Two-electron density-matrix bounds for hydroxyborane (H₂BOH), (8e, 8o)

The model geometry is planar Cs, with these bond lengths in Å: B–O 1.35; B–H1 1.20; B–H2 1.21; O–H3 0.96. Angles: H1–B–O 117°, H2–B–O 121°, H3–O–B 114°. Dihedral: H1–B–O–H3 180°. H is the Coulomb Hamiltonian of 8 electrons in the 8 natural orbitals of a ¹A′ CASSCF/cc-pVDZ solution, with 4 inner orbitals (4 a′) kept full. This finite model is defined by its integrals in double precision, and its lower bounds say nothing about the continuum.

Orbitals (Cs labels; main atomic weights):
1 (a′): σ(B–O, B–H); B 2s 40%, H1 1s 19%, H2 1s 19%
2 (a′): σ(B–H1); B 2p 45%, H1 1s 32%
3 (a′): σ(B–O, B–H2); O 2p 43%, B 2p 30%
4 (a″): π(B–O); O 2p 86%, B 2p 13%
5 (a″): π*(B–O); B 2p 57%, O 2p 10%, non-valence 33%
6 (a′): σ*(B–O, B–H); B 2s 51%, H2 1s 19%
7 (a′): σ*(B–O, B–H1); B 2p 46%, H1 1s 30%, non-valence 12%
8 (a′): σ*(B–H2); B 2p 43%, H2 1s 26%, non-valence 14%

The determinant Φ with occupations |22220000⟩ lies at −101.3313 hartree. E is H's lowest singlet eigenvalue, in millihartree (mEh) from there, and −E will be called the correlation energy. How closely does each positivity condition bound E, and what does it forbid?

Energy bounds are rounded outwards (lower ones down, upper ones up). The gaps and percentages that follow come from the printed numbers, and are rounded down where marked ≥.

⟨H⟩ is linear in the one- and two-electron density matrices (the moments), so its minimum under conditions that every state obeys is a lower bound, here certified in interval arithmetic. The minimizing moments are called the optimum. With annihilators a, occupations n = a†a and their total N, ⟨B†B⟩ ≥ 0 for any linear combination B of monomials aa (D), a†a† (Q) or a†a (G). For aaa (T1) or a†aa (T2), the three-electron terms cancel in ⟨B†B + BB†⟩ ≥ 0. The moments are spin-invariant, and obey the sum rules ⟨X(N − 8)⟩ = ⟨XS_z⟩ = 0 for X = 1 or a†a. So the 8 electrons form 10 singlet and 18 triplet pairs, as do the 8 holes. The 616 distinct moments fill blocks of these sizes.
operators | A′ | A″
D, Q, spin 0 | 24 | 12
D, Q, spin 1 | 16 | 12
G, spin 0 | 40 | 24
G, spin 1 | 40 | 24
T1, spin 1/2 | 94 | 74
T1, spin 3/2 | 26 | 30
T2, spin 1/2 | 288 | 224
T2, spin 3/2 | 120 | 104

H couples Φ by V = 159 mEh to a function with occupations |22202000⟩ that lies Δ = 1549 above it, so those two alone reach about Δ/2 − √(V² + Δ²/4) = −16. Full CI (924 ¹A′ functions) gives a state Ψ with the leading weights |22220000⟩ 0.961, |22202000⟩ 0.0076, |22111100⟩ 0.0034, |22111010⟩ 0.0021, |12120101⟩ 0.0021, |20220020⟩ 0.0018 and occupations 1.986, 1.981, 1.980, 1.975, 0.025, 0.022, 0.017, 0.015. Ψ proves E ≤ −80.8084 and is numerically exact, so a lower bound's gap to that is its own slack. Among cheaper upper bounds, CISD (87 functions) gives −78.2, CISDT (299 functions) gives −78.6 and CISDTQ (625 functions) gives −80.775.

In the ladder, Pauli caps each spin orbital at one electron. An eigenvalue is the least value of a condition's mean square over B with coefficients of norm 1, and the last column has those below −10⁻⁵ of the next two conditions, at each optimum.
conditions | E ≥ | gap | gap over −E | seconds | eigenvalues
D | −4796 | 4715.1916 | 5835% | 0.2 | Q −3.0, G −12
D+Pauli | −3938 | 3857.1916 | 4773% | 0.2 | Q −1.0, G −6.0
DQ | −282 | 201.1916 | 249% | 0.2 | G −0.65, T1 −0.11
DG | −90.81 | 10.0016 | 12% | 0.4 | Q −0.018, T1 −0.017
DQG | −88.17 | 7.3616 | 9.1% | 0.4 | T1 −0.0053, T2 −0.0095
DQG+T1 | −82.443 | 1.6346 | 2.0% | 1 | T2 −0.00086
DQG+T2 | −80.9829 | 0.1745 | 0.22% | 6.1 | –
DQG+T1+T2 | −80.9829 | 0.1745 | 0.22% | 7.1 | –

D alone lets orbital 1 [σ(B–O, B–H)] hold 3.79 electrons, and Pauli closes 18% of the D gap.

The D+Pauli optimum violates Q, for example on orbitals 1 [σ(B–O, B–H)] and 3 [σ(B–O, B–H2)]. For B = a†₁↑a†₃↑, B†B = (1−n₁↑)(1−n₃↑) = 1 − n₁↑ − n₃↑ + n₁↑n₃↑ has the rounded mean 0.000 in Ψ, but −0.785 in that optimum. In all, Q closes 95% of the D+Pauli gap. Imposing this inequality alone gives E ≥ −3926, or 0.3% of the gain from Q. All of Q on these 2 orbitals gives E ≥ −3325, or 17% of that gain.

The DQ optimum violates G, for example on orbitals 1 [σ(B–O, B–H)] and 2 [σ(B–H1)]. For B = a†₁↑a₂↑, B†B = (1−n₁↑)n₂↑ = n₂↑ − n₁↑n₂↑ has the mean 0.007 in Ψ, but −0.021 in that optimum. In all, G closes 96% of the DQ gap. Imposing this inequality alone gives E ≥ −279.4, or 1.3% of the gain from G. All of G on these 2 orbitals gives E ≥ −277.8, or 2.2% of that gain.

The DG optimum violates Q, for example on orbitals 4 [π(B–O)] and 5 [π*(B–O)]. Take B₁ = a†₅↑a†₅↓ and B₂ = a†₄↑a†₄↓.
rounded mean of | Ψ | DG
B₁†B₁ = (1−n₅↑)(1−n₅↓) = 1 − n₅↑ − n₅↓ + n₅↑n₅↓ | 0.9827 | 0.9837
B₂†B₂ = (1−n₄↑)(1−n₄↓) = 1 − n₄↑ − n₄↓ + n₄↑n₄↓ | 0.0081 | 0.0064
B₁†B₂ = a₅↓a₅↑a†₄↑a†₄↓ = a†₄↑a†₄↓a₅↓a₅↑ | −0.0880 | −0.0942
In the last column the cross term's size exceeds the Cauchy–Schwarz limit √(0.9837×0.0064) = 0.0793. For B = B₁ + 8B₂, ⟨B†B⟩ = 0.9837 + 64×0.0064 − 16×0.0942 = −0.1139, against 0.0931 in Ψ. In all, Q closes 26% of the DG gap. Imposing this 2×2 block alone gives E ≥ −90.59, or 8.3% of the gain from Q. All of Q on these 2 orbitals gives E ≥ −90.59, or 8.3% of that gain.

The DQG optimum violates T1, for example on orbitals 1 [σ(B–O, B–H)], 4 [π(B–O)], 5 [π*(B–O)] and 6 [σ*(B–O, B–H)]. Take B₁ = a₆↑a₅↓a₅↑ and B₂ = a₅↑a₄↑a₁↓ (braces are anticommutators).
rounded mean of | Ψ | DQG
{B₁†, B₁} = n₅↑n₅↓n₆↑ + (1−n₅↑)(1−n₅↓)(1−n₆↑) = 1 − n₅↑ − n₅↓ − n₆↑ + n₅↑n₅↓ + n₅↑n₆↑ + n₅↓n₆↑ | 0.9745 | 0.9819
{B₂†, B₂} = n₁↓n₄↑n₅↑ + (1−n₁↓)(1−n₄↑)(1−n₅↑) | 0.0005 | −0.0003
{B₁†, B₂} = [n₅↑ + (1−n₅↑)]a†₅↓a†₆↑a₄↑a₁↓ = a†₅↓a†₆↑a₄↑a₁↓ | −0.0114 | −0.0341
The last column's −0.0003 for B₂ is already impossible, and the cross term makes it worse. For B = B₁ + 17B₂, ⟨B†B + BB†⟩ = 0.9819 − 289×0.0003 − 34×0.0341 = −0.2642, against 0.7314 in Ψ. In all, T1 closes 78% of the DQG gap. Imposing this 2×2 block alone gives E ≥ −88.08, or 1.6% of the gain from T1. All of T1 on these 4 orbitals gives E ≥ −87.63, or 9.4% of that gain.

The DQG optimum violates T2, for example on orbitals 1 [σ(B–O, B–H)], 4 [π(B–O)], 5 [π*(B–O)] and 6 [σ*(B–O, B–H)]. Take B₁ = a†₁↓a₆↑a₅↑ and B₂ = a†₅↓a₅↑a₄↑.
rounded mean of | Ψ | DQG
{B₁†, B₁} = (1−n₁↓)n₅↑n₆↑ + n₁↓(1−n₅↑)(1−n₆↑) = n₁↓ − n₁↓n₅↑ − n₁↓n₆↑ + n₅↑n₆↑ | 0.9732 | 0.9799
{B₂†, B₂} = n₄↑n₅↑(1−n₅↓) + (1−n₄↑)(1−n₅↑)n₅↓ | 0.0006 | −0.0004
{B₁†, B₂} = [n₅↑ + (1−n₅↑)]a†₅↓a†₆↑a₄↑a₁↓ = a†₅↓a†₆↑a₄↑a₁↓ | −0.0114 | −0.0341
The last column's −0.0004 for B₂ is already impossible, and the cross term makes it worse. For B = B₁ + 17B₂, ⟨B†B + BB†⟩ = 0.9799 − 289×0.0004 − 34×0.0341 = −0.2951, against 0.7590 in Ψ. In all, T2 closes 98% of the DQG gap. Imposing this 2×2 block alone gives E ≥ −87.98, or 2.6% of the gain from T2. All of T2 on these 4 orbitals gives E ≥ −87.51, or 9.2% of that gain.

T2 closes 89% of the DQG+T1 gap. Its eigenvalue −0.00086 at that optimum belongs to B = 0.24 a†₅↑a₆↑a₄↑ + 0.22 a†₇↑a₆↑a₃↑ − 0.21 a†₁↓a₂↓a₂↑ + 0.19 a†₅↑a₇↑a₄↑ + 0.18 a†₆↑a₇↑a₃↑ + …

The optima's moments, here and above, are uncertified. In this selection, n with no arrow counts both spins, and S is an orbital's spin.
rounded mean of | Ψ | DQG+T1+T2 | DQG+T1 | DQG | DQ
n₁ | 1.986 | 1.986 | 1.985 | 1.981 | 1.945
n₂ | 1.981 | 1.981 | 1.980 | 1.980 | 1.944
n₃ | 1.980 | 1.979 | 1.979 | 1.979 | 1.939
n₄ | 1.975 | 1.974 | 1.974 | 1.972 | 1.937
n₅ | 0.025 | 0.026 | 0.027 | 0.028 | 0.063
n₆ | 0.022 | 0.022 | 0.024 | 0.023 | 0.061
n₇ | 0.017 | 0.017 | 0.017 | 0.019 | 0.056
n₈ | 0.015 | 0.015 | 0.015 | 0.018 | 0.054
a†₅↑a†₅↓a₄↓a₄↑ | −0.088 | −0.088 | −0.090 | −0.089 | −0.207
a†₇↑a†₇↓a₂↓a₂↑ | −0.042 | −0.043 | −0.044 | −0.050 | −0.109
a†₆↑a†₆↓a₃↓a₃↑ | −0.041 | −0.041 | −0.043 | −0.047 | −0.056
S₄·S₅ | −0.006 | −0.006 | −0.006 | −0.005 | −0.001

So −80.9829 ≤ E ≤ −80.8084. CISD provably holds at least 78.2/88.17 ≥ 88.6% of the correlation energy by DQG, and 78.2/80.9829 ≥ 96.5% by DQG+T1+T2.